Bound states of a network with twelve attractive vertices and four leads

The wires are AC, BD, CK, GH, HI, IK, IL, JM, LM of length 1; AB, DE, DF, EG, GJ of length 2. Half-infinite leads start at A, B, J and K. A continuous ψ has the energy ∫ψ′² + Σαψ(vertex)², with α = −3/2 at A, B, D, G, H, K and L; α = −1 at C, E, J and M; α = −1/2 at F; α = 0 at I. Count the levels λ = −κ² below the continuum, and bound them.

Bounds on λ and κ are rounded outwards (lower ones down, upper ones up), and for the supersolution κ coth κℓ is rounded down and κ/sinh κℓ up. Percentages and factors come from the printed bounds, and are rounded up.

For given vertex values, named after the vertices, the least energy is approached with ψ linear on the wires and nearly constant on the leads:

C² + D²/2 + G²/2 + H²/2 + 3I² + J²/2 + K²/2 + L²/2 + M² − AB − 2AC − 2BD − 2CK − DE − DF − EG − 2GH − GJ − 2HI − 2IK − 2IL − 2JM − 2LM
= (C − A − K)² − (A + B/2 + K)² + (1/4)(B − 4D + 2K)² + (1/2)(H − 2G − 2I)² + (1/2)(J − G − 2M)² − (1/2)(K − 4D + 2I)² + (1/2)(L − 2I − 2M)² − 3(M + G/3 + 2I/3)² − (5/3)(G + 3E/10 + 4I/5)² + (3/20)(E − 10D/3 + 8I/3)² + (7/3)(I − 8D/7)² − (3/14)(D + 7F/3)² + (7/6)F².

With five negative squares, there are exactly five negative levels.

Cutting every wire at its midpoint lowers all levels, and forcing ψ = 0 at a vertex's neighbours raises the lowest. Either way, each attractive vertex is left at the centre of a star, whose κ solves one equation.

vertex | cut star | pinned star
A, B | κ[1 + tanh(κ/2) + tanh(κ)] = 3/2, κ ≤ 0.752 | unbound: Σ1/ℓ = 3/2 ≥ 3/2
C, M | κ[2 tanh(κ/2)] = 1, κ ≤ 1.044 | unbound: Σ1/ℓ = 2 ≥ 1
D, G | κ[tanh(κ/2) + 2 tanh(κ)] = 3/2, κ ≤ 0.845 | unbound: Σ1/ℓ = 2 ≥ 3/2
E | κ[2 tanh(κ)] = 1, κ ≤ 0.772 | unbound: Σ1/ℓ = 1 ≥ 1
F | κ[tanh(κ)] = 1/2, κ ≤ 0.772 | unbound: Σ1/ℓ = 1/2 ≥ 1/2
H, L | κ[2 tanh(κ/2)] = 3/2, κ ≤ 1.307 | unbound: Σ1/ℓ = 2 ≥ 3/2
J | κ[1 + tanh(κ/2) + tanh(κ)] = 1, κ ≤ 0.562 | unbound: Σ1/ℓ = 3/2 ≥ 1
K | κ[1 + 2 tanh(κ/2)] = 3/2, κ ≤ 0.838 | unbound: Σ1/ℓ = 2 ≥ 3/2

So λ₁ ≥ −1.71. No pinned star binds, though the network does.

For given vertex values, the least energy plus κ²∫ψ² is a quadratic form. Its matrix Q has the diagonal α + κ×(leads) + Σκ coth κℓ and the off-diagonals −κ/sinh κℓ. At κ = 0.95, (κ coth κℓ, κ/sinh κℓ) is (1.284, 0.865) for ℓ = 1; (0.993, 0.291) for ℓ = 2. Rounded down and applied to (8, 4, 14, 4, 9, 3, 25, 41, 25, 19, 17, 53, 40), Q gives

A: 1.727×8 − 0.291×4 − 0.865×14 = 0.542
B: 1.727×4 − 0.291×8 − 0.865×4 = 1.12
C: 1.568×14 − 0.865×(8 + 17) = 0.327
D: 1.770×4 − 0.865×4 − 0.291×(9 + 3) = 0.128
E: 0.986×9 − 0.291×(4 + 25) = 0.435
F: 0.493×3 − 0.291×4 = 0.315
G: 1.770×25 − 0.291×(9 + 19) − 0.865×41 = 0.637
H: 1.068×41 − 0.865×(25 + 25) = 0.538
I: 3.852×25 − 0.865×(41 + 17 + 53) = 0.285
J: 2.227×19 − 0.291×25 − 0.865×40 = 0.438
K: 2.018×17 − 0.865×(14 + 25) = 0.571
L: 1.068×53 − 0.865×(25 + 40) = 0.379
M: 1.568×40 − 0.865×(19 + 53) = 0.44

Such a positive vector with no negative row (a supersolution) makes Q positive semidefinite, so λ₁ ≥ −0.9025. In general Q has one negative pivot for each level below −κ². Take the pivots from A to M.

At κ = 0.942 they are 1.71, 1.66, 1.11, 1.29, 0.907, 0.415, 1.66, 0.607, 2.60, 2.10, 1.03, 0.685, 0.0062, and at 0.941 the negative one is M's −0.0032, so −0.8874 ≤ λ₁ ≤ −0.8854.
At κ = 0.771 they are 1.31, 1.22, 0.704, 0.657, 0.508, 0.098, 0.989, 0.049, −13.2, 2.24, 0.879, 0.792, 0.019, and at 0.77 the negative ones are I's −20 and M's −0.0079, so −0.5945 ≤ λ₂ ≤ −0.5929.
At κ = 0.707 they are 1.16, 1.05, 0.514, 0.319, 0.173, −1.14, 1.17, 0.097, −5.28, 2.11, 0.137, 0.447, 0.047, and at 0.706 the negative ones are F's −1.3, I's −5.7 and M's −0.043, so −0.4999 ≤ λ₃ ≤ −0.4984.
At κ = 0.665 they are 1.07, 0.940, 0.366, −0.033, 4.81, 0.737, 0.990, −0.087, 13.3, 1.80, −0.434, 0.844, 0.0030, and at 0.664 the negative ones are D's −0.045, H's −0.092, K's −0.45 and M's −0.0058, so −0.4423 ≤ λ₄ ≤ −0.4408.
At κ = 0.226 they are 0.277, −0.568, 2.76, −0.994, 0.302, 0.086, −1.83, 1.07, 2.13, 0.813, 0.194, −0.783, 0.0050, and at 0.225 the negative ones are B's −0.57, D's −1.0, G's −1.9, L's −0.82 and M's −0.031, so −0.05108 ≤ λ₅ ≤ −0.05062.

Against those upper bounds, κ² of the deepest cut stars overstates the binding energies by at most 93%, a factor of 2.9, a factor of 2.2, a factor of 2.5 and a factor of 15, and the supersolution, with κ set just above the numerical ground state's, overstates the first by at most 2.0%.

With R the inverse of the zero-energy form's matrix, changing one α by −1/Rᵥᵥ makes that form singular, and a level passes through zero.

vertex | α | Rᵥᵥ | the count becomes
A | −3/2 | 0 | 5 for every α
B | −3/2 | 20/7 | 6 for α < −37/20 ≈ −1.85
C | −1 | 5/7 | 6 for α < −12/5
D | −3/2 | 0 | 5 for every α
E | −1 | 68/7 | 6 for α < −75/68 ≈ −1.10
F | −1/2 | 6/7 | 6 for α < −5/3
G | −3/2 | 0 | 5 for every α
H | −3/2 | 26/7 | 6 for α < −23/13 ≈ −1.77
I | 0 | 3/7 | 6 for α < −7/3
J | −1 | 10/7 | 6 for α < −17/10 ≈ −1.70
K | −3/2 | −2/7 | 4 for α ≥ 2
L | −3/2 | 6/7 | 6 for α < −8/3
M | −1 | −1/7 | 4 for α ≥ 6